Confining the equilibrium size of ¹A₁g in two electrons on charges 1/2, 1/3, 1/3, 1/3 and 1/3 (centred square)

Two electrons move in the continuum around fixed point charges: X(2), X(3), X(4) and X(5) go round a square, at a distance R from X(1) at its centre. In atomic units Ĥ = h₁ + h₂ + 1/r₁₂ + C/R, with h = −∇²/2 − (1/2)/r_X(1) − (1/3)/r_X(2) − (1/3)/r_X(3) − (1/3)/r_X(4) − (1/3)/r_X(5). Here C/R is the centres' exact repulsion, so C is 4·(1/6)/1 + 4·(1/9)/1.414 + 2·(1/9)/2 ≈ 1.092. The point group is D4h, with X(1) at (0, 0, 0)R and X(2) at (1.00, 0, 0)R and the others placed by symmetry. E(R) is the lowest level in ¹A₁g (totally symmetric). Where is its minimum, with the shape held fixed?

Bounds are rounded outwards (lower ones down, upper ones up), C is rounded down in the bound for small R, and each chord's constant term comes from its rounded slope. Gaps and percentages come from the printed numbers, and the gaps are rounded up.

At each size, h is replaced by certified lower bounds on its levels, and 1/r₁₂ by the smaller (Q r₁₂ Q)⁻¹ on a set Q of orbital pairs. That is Bazley's lower bound on E, and it also gives a ρ below the next level. A normalized ψ of K correlated Gaussians gives the upper bound λ, with residual r = (Ĥ − λ)ψ. For a shift c that makes Ĥ + c positive, (Ĥ − E)(Ĥ − ρ)/(Ĥ + c) ≥ 0. This weighted form of Temple's inequality puts E within the gap μ(ρ + c)/(ρ − λ) of λ, for a certified μ ≥ ⟨r|(Ĥ + c)⁻¹|r⟩, rounded up far enough to cover the rounding of λ. An uncertified scan with a small basis locates the well and guides the choice of sizes. At R = 1.81, where ρ = −0.269 and c = 1.607:

K | λ | weighted gap
8 | −0.4472 | 0.00231·1.338/0.1782 ≤ 0.0174
16 | −0.44807 | 0.000351·1.338/0.17907 ≤ 0.00263
32 | −0.448187 | 4.59×10⁻⁵·1.338/0.179187 ≤ 0.000343
64 | −0.4482030 | 4.05×10⁻⁶·1.338/0.1792030 ≤ 0.0000303
128 | −0.44820432 | 4.44×10⁻⁷·1.338/0.17920432 ≤ 0.00000332

The well's lowest upper bound is U = −0.44820432, at R = 1.81. Other sizes, each with its own c, can do with fewer Gaussians where they lie well above that:

R | Bazley | ρ | K | λ | weighted gap | best lower bound L | seconds
0.5 | 0.3185 | 0.732 | 8 | 0.3422 | 0.00305·3.248/0.3898 ≤ 0.0255 | 0.3185 | 5.7
1.2 | −0.4120 | −0.148 | 16 | −0.39883 | 0.000322·1.732/0.25083 ≤ 0.00223 | −0.40106 | 7.2
1.65 | −0.4571 | −0.251 | 64 | −0.4460426 | 3.71×10⁻⁶·1.418/0.1950426 ≤ 0.0000270 | −0.4460696 | 20
1.778 | −0.4579 | −0.265 | 128 | −0.44810773 | 4.27×10⁻⁷·1.351/0.18310773 ≤ 0.00000316 | −0.44811089 | 66
1.805 | −0.4578 | −0.268 | 128 | −0.44819884 | 3.70×10⁻⁷·1.337/0.18019884 ≤ 0.00000275 | −0.44820159 | 68
1.81 | −0.4579 | −0.269 | 128 | −0.44820432 | 4.44×10⁻⁷·1.338/0.17920432 ≤ 0.00000332 | −0.44820764 | 64
1.827 | −0.4576 | −0.271 | 128 | −0.44819768 | 3.99×10⁻⁷·1.322/0.17719768 ≤ 0.00000298 | −0.44820066 | 66
1.855 | −0.4577 | −0.272 | 128 | −0.44810487 | 3.21×10⁻⁷·1.31/0.17610487 ≤ 0.00000239 | −0.44810726 | 82
2 | −0.4538 | −0.283 | 64 | −0.4462401 | 4.15×10⁻⁶·1.261/0.1632401 ≤ 0.0000321 | −0.4462722 | 21
2.8 | −0.4205 | −0.304 | 16 | −0.41617 | 0.000394·0.886/0.11217 ≤ 0.00312 | −0.41929 | 6.9
6 | −0.3006 | −0.277 | 8 | −0.2979 | 0.00239·0.681/0.0209 ≤ 0.0779 | −0.3006 | 5.8
13 | −0.2387 | −0.239 | 8 | −0.212 | no bound | −0.2387 | 5.5
27 | −0.2081 | −0.209 | 8 | −0.194 | no bound | −0.2081 | 5.7

Scaling lengths by R turns R²Ĥ into a kinetic energy plus R times a fixed potential, so R²E is concave and lies above its chords. Between sizes a and b, R²(E − U) is therefore at least its own chord less |U|(R − a)(b − R). Give each size with L > U the reach w = R√((L − U)/|U|), rounded down. By Cauchy–Schwarz, E stays above U between two sizes whose reaches add up to more than the step between them:

R | L − U | w | w + next w, against the step
0.5 | 0.76670432 | 0.653 | 1.042 > 0.7
1.2 | 0.04714432 | 0.389 | 0.502 > 0.45
1.65 | 0.00213472 | 0.113 | 0.1386 > 0.128
1.778 | 0.00009343 | 0.0256 | 0.03005 > 0.027
1.805 | 0.00000273 | 0.00445 | —
1.81 | −0.00000332 | no reach | —
1.827 | 0.00000366 | 0.00522 | 0.03242 > 0.028
1.855 | 0.00009706 | 0.0272 | 0.1582 > 0.145
2 | 0.00193212 | 0.131 | 0.842 > 0.8
2.8 | 0.02891432 | 0.711 | 4.151 > 3.2
6 | 0.14760432 | 3.44 | 12.32 > 7
13 | 0.20950432 | 8.88 | 28.58 > 14
27 | 0.24010432 | 19.7 | —

For small R, uniting the centres and dropping the electrons' repulsion (1s², charge 11/6) gives E ≥ −121/36 + 1.092/R, which is at least 0.27 up to R = 0.3. Its reach there is 0.379, and 1.032 > 0.2 joins it to R = 0.5. For large R, the lowest level of h is above −0.1744 at R = 27 and never falls on stretching (Lieb and Simon), so from there on E ≥ −0.3488 > U. Over all R, then, E is lowest between R = 1.805 and 1.827 (±0.61%). The chords there, rounded down to R²E ≥ 1.47145217 − 1.62421283R and 1.47968378 − 1.62876068R, keep E above −0.4482077 and −0.4482143, so that minimum is in [−0.4482143, −0.44820432]. The minimum is between 0.26764876 and 0.2676588 below separated centres with one 1s electron on a charge 1/2 and one 1s electron on a charge 1/3 (−1/8 − 1/18 = −13/72), a depth known to ±0.0019%. Other ways of breaking up, or of changing shape, may lie lower. Bazley's bounds alone first exceed U at R = 1.2 and 2.8, going outwards.